A Delsarte–Yudin test of a cyclic code of length 26 and dimension 4 over GF(3) as a ground state of 1/(r² + 1)² on S⁵¹

N = 81 classical particles lie on the unit sphere in ℝ⁵², and r is the chord between two. The energy E sums 1/(r² + 1)² over all 3240 pairs, and E₀ is its minimum. The candidate is the sequences of length 26 over GF(3) that obey the linear recurrence with characteristic polynomial z⁴ + z³ + 2z² + 2, with each symbol replaced by a vertex of an equilateral triangle centred at 0 and the whole vector normalized.

Bounds are rounded outwards (lower ones down, upper ones up). Unlike other decimals, differences from a bound (also as percentages) use its printed value, and shares of the slack are rounded so that they add up.

Words that differ in w places have the inner product 1 − (3/52)w. The code is linear, and listing it gives each word's partners as 52 at w = 17, 26 at w = 18, 2 at w = 26.

With t = x·y = 1 − r²/2, a pair has f(t) = 1/(3 − 2t)². The zonal polynomials of S⁵¹ are P₁ = t, P₂ = (52t² − 1)/51, P₃ = (18t³ − t)/17, P₄ = (1008t⁴ − 108t² + 1)/901, P₅ = (3248t⁵ − 560t³ + 15t)/2703, … Decimals are calculated from unrounded values, and then rounded.
t | partners n | f | P₂ | P₃ | P₄ | P₅
−1/2 | 2 | 1/16 | 4/17 | −7/68 | 37/901 | −13/901
−1/26 | 26 | 169/1600 | −4/221 | 329/149396 | 0.00093501 | −0.00020175
1/52 | 52 | 676/5929 | −1/52 | −79/70304 | 487/456976 | 2501/23762752
So E/N = ½ Σ n f = 4.400037. The candidate's structure factors S_k = 1 + Σ n P_k are S₁ = 0, S₂ = 0, S₃ = 18225/22984, S₄ = 1.1619, S₅ = 0.97137, so it's a 2-design. Any configuration's S_k are sums of squares, and for h = Σ c_k P_k,
2E/N = 81c₀ − h(1) + Σ n (f − h) + Σ_(k≥1) c_k S_k.
A bound needs h ≤ f and c₁, c₂, … ≥ 0.

Interpolating f at its own −1/2, −1/2, −1/26, −1/26, 1/52, 1/52 gives Newton coefficients 1/16, 1/16, 429/6400, 3887/64000, 0.05305835, 0.04396449, and h = 0.1140667 + 0.1556665 P₁ + 0.1557716 P₂ + 0.1312605 P₃ + 0.08899096 P₄ + 0.03658745 P₅. It proves E₀/N ≥ 4.2785, and misses the candidate by (c₃S₃ + c₄S₄ + c₅S₅)/2 ≈ 0.122.

In an ideal 2-design, the 80 partners would have Σt = −1, Σt² = 29/52. Radau quadrature puts them at −1 and the root of 4108t + 23, that is at −1, −0.0056, with weights 0.56, 79.44. Let h touch f nearby. The divided differences of f at −1, 0, 0 are
order 0: 1/25, 1/9, 1/9
order 1: 16/225, 4/27
order 2: 52/675
Newton's products expand as
t + 1 = 1 + P₁
(t + 1)t = 1/52 + P₁ + (51/52) P₂
So h = 76/675 + (4/27) P₁ + (17/225) P₂. The slack f − h = (4/675)(t + 1)t²(27 − 13t)/(3/2 − t)² is nonnegative on [−1, 1). Hence E₀/N ≥ (81c₀ − h(1))/2 = (81 × 76/675 − 227/675)/2, and
4.39185 ≤ E₀/N ≤ 4.40004.

These bounds differ by 0.00819, which is 5.0% of the 0.163 saved over random positions. Of the slack, 75.8% comes from t = −1/2, 15.5% from t = −1/26 and 8.7% from t = 1/52.

Lower degrees give 4.371 (degree 1, contacts at −0.013).